Bounds on the magnetization curve of the mixed-spin (1, 1/2) Heisenberg antiferromagnet on a planar tiling (4.7²; 7³), J = (1, 3/4, 1/4)

Spins 1 (A sites) and 1/2 (B sites) sit on an infinite planar tiling with the polygons (4.7²; 7³) around its vertices. Its 2D cell has twelve sites (A1 to A8, B1 to B4), and B2(0,−1) is B2 shifted by (0,−1) cells. Each cell's 18 bonds form three symmetry classes:
class 1, J₁ = 1: A1–B1, A2–B3, A3–B4, A4–B2(0,−1), A5–B2, A6–B4, A7–B1(1,0), A8–B3(1,1) (making three-site paths)
class 2, J₂ = 3/4: A1–A2, A1–A3, A2–A4, A3–A4, A5–A6, A5–A8, A6–A7, A7–A8 (making squares)
class 3, J₃ = 1/4: B1–B2, B3–B4(−1,0) (making dimers)
H = Σ J Sᵢ·Sⱼ − h Σ Sᶻᵢ counts each bond once, with ħ = 1. Bound the ground-state energy per site e at every h ≥ 0, and the field h* at which all spins become polarized.

Decimal bounds and ranges are rounded outwards (lower ends down, upper ends up). Gaps and the trial energy's size come from the rounded bounds.

Let c₁, c₂, c₃ be the mean of ⟨S·S⟩ over each class, and m that of ⟨Sᶻ⟩, which by site letter is m = (2/3)m(A) + (1/3)m(B). Then e = (2/3)c₁ + (1/2)c₂ + (1/24)c₃ − hm. A piece with total spin T has Tᶻ ≤ T, so any rising line under its levels, plotted against T, is an operator inequality in Tᶻ. Averaged over the piece's symmetry copies, it holds for these means in any state. S₁, S₂, … are a piece's spins as listed, and a sum of spins shares its letter with its quantum number.

The bond B1–A1 has levels −1, 1/2 at T = 1/2, 3/2, so c₁ ≥ max[−1, (3/2)m(A) + (3/2)m(B) − 7/4].
The bond A1–A2 has levels −2, −1, 1 at T = 0, 1, 2, so c₂ ≥ max[−2, 2m(A) − 2, 4m(A) − 3].
The bond B1–B2 has levels −3/4, 1/4 at T = 0, 1, so c₃ ≥ max[−3/4, 2m(B) − 3/4].
(a) On the square {A1, A4, A2, A3} (opposite corners first), K = S₁+S₂, L = S₃+S₄ and T = K+L give K·L = (1/2)T(T+1) − (1/2)L(L+1) − (1/2)K(K+1). Its lowest level for each T is −6, −5, −3, 0, 4 at T = 0, 1, 2, 3, 4, and Tᶻ averages to 4m(A). So
  4c₂ ≥ max[−6, 4m(A) − 6, 8m(A) − 7, 12m(A) − 9, 16m(A) − 12].
(b) On the two-arm star {B1, A1, A7(−1,0)}, K = S₂+S₃ and T = S₁+K give S₁·K = (1/2)T(T+1) − (1/2)K(K+1) − 3/8. Its lowest level for each T is −1, −3/2, 1 at T = 1/2, 3/2, 5/2, and Tᶻ averages to 2m(A) + m(B). So
  2c₁ ≥ max[−3/2, 5m(A) + (5/2)m(B) − 21/4].
(c) On the two-arm star {A1, B1, A2}, K = S₂+S₃ and T = S₁+K give S₁·K = (1/2)T(T+1) − (1/2)K(K+1) − 1. Its lowest level for each T is −5/2, −1, 3/2 at T = 1/2, 3/2, 5/2, and Tᶻ averages to 2m(A) + m(B). So
  c₁ + c₂ ≥ max[−5/2, 3m(A) + (3/2)m(B) − 13/4, 5m(A) + (5/2)m(B) − 19/4].

Minimizing e under these, with c₁ ≤ 1/2, c₂ ≤ 1, c₃ ≤ 1/4, |m(A)| ≤ 1 and |m(B)| ≤ 1/2, gives a broken line:
h | optimal c₁, c₂, c₃ | optimal m(A), m(B) | e ≥
0 to 1/4 | −3/4, −3/2, −3/4 | 0, 0 | −41/32
1/4 to 3/4 | −3/4, −3/2, 1/4 | 0, 1/2 | −119/96 − (1/6)h
3/4 to 7/4 | −3/4, −11/8, 1/4 | 1/8, 1/2 | −113/96 − (1/4)h
7/4 to 17/8 | −3/4, −5/4, −1/12 | 1/4, 1/3 | −325/288 − (5/18)h
17/8 to 13/4 | −3/4, −3/4, −5/12 | 1/2, 1/6 | −257/288 − (7/18)h
13/4 to 47/12 | −1/4, −3/4, 1/4 | 1/2, 1/2 | −17/32 − (1/2)h
47/12 to 17/4 | −1/16, 0, 0 | 3/4, 3/8 | −1/24 − (5/8)h
above 17/4 | 1/2, 1, 1/4 | 1, 1/2 | 27/32 − (5/6)h
As e is concave in h, and its slope is at least −5/6, only the corners need proof, each by a positive combination of the inequalities. For example:
  h = 0: e = (1/24)c₃ + (1/2)c₂ + (2/3)c₁ ≥ −1/32 − 3/4 − 1/2 = −41/32
  h = 17/8: e = (1/24)(c₃ − 2m(B)) + (1/12)(c₂ − 2m(A)) + (1/4)c₁ + (5/24)(2c₁ + 2c₂ − 6m(A) − 3m(B)) ≥ −1/32 − 7/48 − 3/16 − 65/48 = −55/32
  h = 17/4: e = (1/6)(2c₁ − 3m(A) − 3m(B)) + (1/6)(c₂ − 4m(A)) + (1/24)(c₃ − 2m(B)) + (1/6)(2c₁ + 2c₂ − 10m(A) − 5m(B)) ≥ −7/12 − 1/2 − 1/32 − 19/12 = −259/96

Trial states give upper bounds. In the cone state the spins have azimuth 0° at A1, 180° at A2, 180° at A3, 0° at A4, 0° at A5, 180° at A6, 0° at A7, 180° at A8, 180° at B1, 180° at B2, 0° at B3, 0° at B4 in every cell, and one polar angle θ. So e ≤ −(79/96) sin²θ + (27/32) cos²θ − (5/6)h cos θ, which is least at cos θ = (1/4)h, up to 1.
State 1 has all spins up: c₁ = 1/2, c₂ = 1, c₃ = 1/4 and m = 5/6, so e ≤ 27/32 − (5/6)h.

The pieces are added one at a time below. Gaps are relative to 0.822, the size of the trial energy at h = 0. The last column is what the inequalities allow once e is at most the trial energy, before that is rounded.
h | e ≥ from bonds | with (a) | with (b) | with (c) | e ≤ | gap | m over its saturated value
0 | −1.698 | −1.448 | −1.282 | −1.282 | −0.822 (cone) | 56% | ≤ 0.50
1 | −1.823 | −1.573 | −1.435 | −1.428 | −0.927 (cone) | 61% | ≤ 0.65
2 | −1.990 | −1.803 | −1.733 | −1.685 | −1.239 (cone) | 54% | ≤ 0.78
3 | −2.198 | −2.073 | −2.060 | −2.060 | −1.760 (cone) | 36% | 0.21 to 0.90
4 | −2.657 | −2.573 | −2.573 | −2.542 | −2.489 (state 1) | 6.4% | 0.53 to 1.00

Above h = 17/4 the lower bound equals the polarized state's energy, so h* ≤ 17/4. The cone is lower than that state up to h = 4. So 4.000 ≤ h* ≤ 4.250.